Freezing one spin at a time: a lower bound for a seven-site cluster with 12 bonds in the Hubbard model

The seven sites have one orbital each, and the 12 bonds are 1–2–…–7, 1–4, 1–5, 2–4, 2–5, 2–7 and 3–5. The Hamiltonian is H = −t Σ hᵢⱼ + Σ εᵢnᵢ + U Σ nᵢ↑nᵢ↓, where hᵢⱼ = Σσ (c†ᵢσ cⱼσ + h.c.) hops along a bond. Here t = 1 and U = 3, so energies are in units of t. The site energy εᵢ is −1 on sites 1 and 3, and 0 elsewhere.

We bound E₀, the lowest energy of this finite lattice model with eight electrons, from below using only 7×7 matrices.

Bounds are rounded outwards (lower ones down, upper ones up, after a tiny safety margin that can shift even round values), unless marked “about”. Gaps and percentages come from the printed numbers.

The one-electron levels are −4.133, −1.140, −1, 0, 1, 1.273 and 2, so eight free electrons close a shell below a gap of 1.000. Minimizing the one-body part and the interaction separately gives about −9.55. From above, the best determinant found, which breaks spin symmetry with |n↑ − n↓| up to 0.50, gives −5.348 and a Lanczos vector of spin 0 over 1225 determinants gives E₀ ≤ −6.147, a correlation energy of 0.799.

Every multiplet has a state with four electrons of each spin. Write H = H↑ + H↓, where H↑ has the up spins' one-body terms and half of the interaction. The down electrons don't move in H↑ (a Falicov–Kimball model), so its minimum is found by freezing them on four sites, raising those by 1.5, and filling the lowest four levels. H↓ has the same minimum. There are 35 patterns, in 15 symmetry classes, and all were bounded in interval arithmetic in <0.01 s. These are the lowest eight and the highest two. A bond is cut if just one of its ends holds a frozen electron.

frozen on | equivalent patterns | bonds cut | moving electrons there | energy ≥
{1, 2, 4, 5} | 2 | 5 | 1.37 | −3.8803
{2, 4, 5, 6} | 2 | 8 | 1.50 | −3.7691
{1, 2, 4, 6} | 4 | 8 | 1.53 | −3.5859
{2, 4, 6, 7} | 2 | 7 | 1.51 | −3.5693
{2, 5, 6, 7} | 1 | 6 | 1.20 | −3.3937
{1, 4, 5, 6} | 4 | 6 | 1.70 | −3.3889
{1, 2, 3, 4} | 2 | 5 | 1.89 | −3.2697
{1, 4, 6, 7} | 2 | 7 | 1.73 | −3.2478
{1, 3, 5, 6} | 2 | 7 | 2.22 | −2.5857
{1, 3, 6, 7} | 1 | 8 | 2.19 | −2.4757

With {1, 2, 4, 5} frozen, the filled levels are −3.095, −1.077, −0.209 and 0.500, and the next is 2.263. No pattern cuts fewer than its five bonds. Before rounding, the filled levels add up to the table's first energy, so E₀ ≥ 2×(−3.8803) = −7.7606. That closes 53% of the distance from −9.55 to the upper bound and leaves 202% of the correlation energy.

Nothing yet makes the frozen and the moving electrons share one density, as the two spins do at Sᶻ = 0 in any multiplet. Adding Σ wᵢ(nᵢ↑ − nᵢ↓) to H↑ and subtracting it from H↓ leaves H unchanged, and keeps the halves mirror images. A moving electron now pays wᵢ and a frozen one −wᵢ. The table gives mean densities per spin and site for the pattern above, each rounded on its own, and tuned values of w, with w₁ = 0.

equivalent sites | frozen | moving | trial state | w
1, 3 | 1/2 | 0.73 | 0.67 | 0
2, 5 | 1 | 0.29 | 0.53 | −0.37
4 | 1 | 0.20 | 0.41 | −0.57
6, 7 | 0 | 0.88 | 0.59 | −0.12

lowest patterns now | bonds cut | filled levels' sum ≥ | Σw over the pattern | energy ≥
{1, 2, 4, 6} | 8 | −4.2566 | −1.06 | −3.1966
{2, 5, 6, 7} | 6 | −4.1756 | −0.98 | −3.1956
{1, 4, 6, 7} | 7 | −4.0021 | −0.81 | −3.1921
{1, 2, 3, 6} | 9 | −3.6820 | −0.49 | −3.1920
{1, 2, 6, 7} | 6 | −3.7782 | −0.61 | −3.1682
{1, 3, 6, 7} | 8 | −3.3838 | −0.24 | −3.1438

So E₀ ≥ 2×(−3.1966) = −6.3932, and the gap shrinks by 85%, to 31% of the correlation energy. For other U and electron numbers N the same steps give:

U | N | a lowest pattern at w = 0 | bonds cut | E₀ ≥ | with tuned w | E₀ ≤ (determinant)
−4 | 8 | {1, 3, 6, 7} | 8 | −25.243 | −24.468 | −23.878
0.5 | 8 | {2, 4, 5, 6} | 8 | −11.637 | −11.337 | −11.301
2 | 8 | {1, 2, 4, 5} | 5 | −9.193 | −8.129 | −7.643
4 | 8 | {1, 2, 4, 5} | 5 | −6.438 | −4.842 | −3.475
8 | 8 | {1, 2, 4, 5} | 5 | −1.722 | 0.212 | 1.459
16 | 8 | {1, 2, 4, 5} | 5 | 6.781 | 8.865 | 9.705
3 | 2 | {6} | 2 | −8.220 | −7.843 | −7.716
3 | 4 | {6, 7} | 2 | −10.179 | −9.773 | −9.277
3 | 6 | {2, 4, 5} | 8 | −10.862 | −9.309 | −8.210
3 | 10 | {2, 4, 5, 6, 7} | 6 | −1.379 | −0.626 | −0.154
3 | 12 | {1, 2, 3, 5, 6, 7} | 4 | 6.999 | 7.401 | 7.622